Which solvable potential comes closest to a power plus a logarithm?

In the continuum in three dimensions, H = −∇² + V(r) (ħ = 1, mass ½), with V(r) = r² − 4 ln r. With n radial nodes, bound the levels (n = 1, ℓ = 2), (n = 0, ℓ = 4), (n = 0, ℓ = 6) and (n = 2, ℓ = 3) by pointwise comparison with solvable potentials. Errors, in brackets, are relative to the kinetic energy.

Bounds are rounded outwards (lower ones down, upper ones up). Errors and the gap come from the printed numbers.

Let U be V plus the centrifugal term. If U − W ≥ c everywhere, min–max puts each level above c plus W's level, and U − W ≤ c puts it below. Each c is proved in interval arithmetic, for rounded parameters. Only some of the forms tried are listed. On each side the last is the best, leaving aside any that barely improves on a simpler one. Errors are measured from the middle of the node count's interval.

For n = 1, ℓ = 2, U = r² − 4 ln r + 6/r², and a validated node count gives 8.020 < E < 8.021, with a kinetic energy near 4.60.
- The oscillator form, W = s(s − 1)/r² + b²r², has the level b(4n + 2s + 1). With s = 3 and b = 0.832: W = 6/r² + 0.692224r² and U − W ≥ −1.744, tightest at r ≈ 2.5. Adding 0.832·11 ≈ 9.152 gives E ≥ 7.40 (13%).
- The Morse form, W = α²b²(e^(−2α(r − s)) − 2e^(−α(r − s))), has the level −α²(b − n − ½)² if b > n + ½, on the whole line, which only lowers it. With α = 0.34, s = 1.93 and b = 16.1: W = 29.964676[e^(−0.68(r − 1.93)) − 2e^(−0.34(r − 1.93))] and U − W ≥ 32.444, tightest at r ≈ 1.3 and 3.1. Adding −(0.34·14.6)² ≈ −24.641 gives E ≥ 7.80 (4.8%).
- From below, the search found no gain from moving s away from 3 in the oscillator form.
- Pseudoharmonic, with s = 4.19 and b = 1: W = 13.3661/r² + r² and U − W ≤ −4.607, tightest at r ≈ 1.9. Adding 1·13.38 ≈ 13.380 gives E ≤ 8.78 (17%).
- The trigonometric Rosen–Morse form, W = s(s − 1)α²/sin²(αr) − bα cot(αr), has the level −b²/(2n + 2s)² + α²(n + s)² inside a wall at π/α. With α = 0.57, s = 4.35 and b = 9.49: W = 4.73460525/sin²(0.57r) − 5.4093 cot(0.57r) and U − W ≤ −0.277, tightest at r ≈ 1.4 and 3.2. Adding 3.0495² − (9.49/10.7)² ≈ 8.513 gives E ≤ 8.24 (4.8%).
The gap is 9.6%. This is how far the two best curves lie from U:
r | 0.89 | 1.3 | 2.7 | 3.3 | 3.9
probability inside r | 2% | 14% | 51% | 84% | 98%
Morse, below | 0.962 | 0.002 | 0.071 | 0.031 | 0.540
trigonometric Rosen–Morse, above | 1.218 | 0.011 | 0.150 | 0.013 | 1.189

For n = 0, ℓ = 4, U = r² − 4 ln r + 20/r², and a validated node count gives 7.5876 < E < 7.5877, with a kinetic energy near 4.59.
- Oscillator, with s = 5 and b = 0.837: W = 20/r² + 0.700569r² and U − W ≥ −1.799, tightest at r ≈ 2.6. Adding 0.837·11 ≈ 9.207 gives E ≥ 7.40 (4.1%).
- Morse, with α = 0.36, s = 2.36 and b = 14.4: W = 26.873856[e^(−0.72(r − 2.36)) − 2e^(−0.36(r − 2.36))] and U − W ≥ 32.5631, tightest at r ≈ 3.0. Adding −(0.36·13.9)² ≈ −25.0400 gives E ≥ 7.523 (1.4%).
- Pseudoharmonic, with s = 6.11 and b = 1: W = 31.2221/r² + r² and U − W ≤ −5.449, tightest at r ≈ 2.4. Adding 1·13.22 ≈ 13.220 gives E ≤ 7.78 (4.2%).
- Trigonometric Rosen–Morse, with α = 0.49, s = 6.74 and b = 16.8: W = 9.28889276/sin²(0.49r) − 8.232 cot(0.49r) and U − W ≤ −1.7188, tightest at r ≈ 2.0 and 3.1. Adding 3.3026² − (16.8/13.48)² ≈ 9.3539 gives E ≤ 7.636 (1.1%).

For n = 0, ℓ = 6, U = r² − 4 ln r + 42/r², and a validated node count gives 10.9686 < E < 10.9687, with a kinetic energy near 6.57.
- Oscillator, with s = 7 and b = 0.878: W = 42/r² + 0.770884r² and U − W ≥ −2.334, tightest at r ≈ 3.0. Adding 0.878·15 ≈ 13.170 gives E ≥ 10.83 (2.1%).
- Morse, with α = 0.32, s = 2.75 and b = 18.6: W = 35.426304[e^(−0.64(r − 2.75)) − 2e^(−0.32(r − 2.75))] and U − W ≥ 44.4742, tightest at r ≈ 2.3 and 3.3. Adding −(0.32·18.1)² ≈ −33.5473 gives E ≥ 10.926 (0.65%).
- Pseudoharmonic, with s = 8.06 and b = 1: W = 56.9036/r² + r² and U − W ≤ −6.016, tightest at r ≈ 2.7. Adding 1·17.12 ≈ 17.120 gives E ≤ 11.11 (2.2%).
- Trigonometric Rosen–Morse, with α = 0.43, s = 9.01 and b = 25.5: W = 13.34425149/sin²(0.43r) − 10.965 cot(0.43r) and U − W ≤ −2.007, tightest at r ≈ 2.3 and 3.4. Adding 3.8743² − (25.5/18.02)² ≈ 13.0077 gives E ≤ 11.001 (0.49%).

For n = 2, ℓ = 3, U = r² − 4 ln r + 12/r², and a validated node count gives 13.285 < E < 13.286, with a kinetic energy near 7.57.
- Oscillator, with s = 4 and b = 0.889: W = 12/r² + 0.790321r² and U − W ≥ −2.511, tightest at r ≈ 3.1. Adding 0.889·17 ≈ 15.113 gives E ≥ 12.60 (9.1%).
- Morse, with α = 0.32, s = 2.18 and b = 19.3: W = 38.142976[e^(−0.64(r − 2.18)) − 2e^(−0.32(r − 2.18))] and U − W ≥ 41.813, tightest at r ≈ 1.4 and 3.7. Adding −(0.32·16.8)² ≈ −28.901 gives E ≥ 12.91 (5.0%).
- Pseudoharmonic, with s = 5.15 and b = 1: W = 21.3725/r² + r² and U − W ≤ −5.089, tightest at r ≈ 2.2. Adding 1·19.3 ≈ 19.300 gives E ≤ 14.22 (12%).
- Trigonometric Rosen–Morse, with α = 0.48, s = 5.74 and b = 17.4: W = 6.26863104/sin²(0.48r) − 8.352 cot(0.48r) and U − W ≤ 1.088, tightest at r ≈ 1.5 and 3.9. Adding 3.7152² − (17.4/15.48)² ≈ 12.539 gives E ≤ 13.63 (4.6%).

By these comparisons, the step from (n = 0, ℓ = 4) up to (n = 1, ℓ = 2) is between 0.16 and 0.72, which proves their order.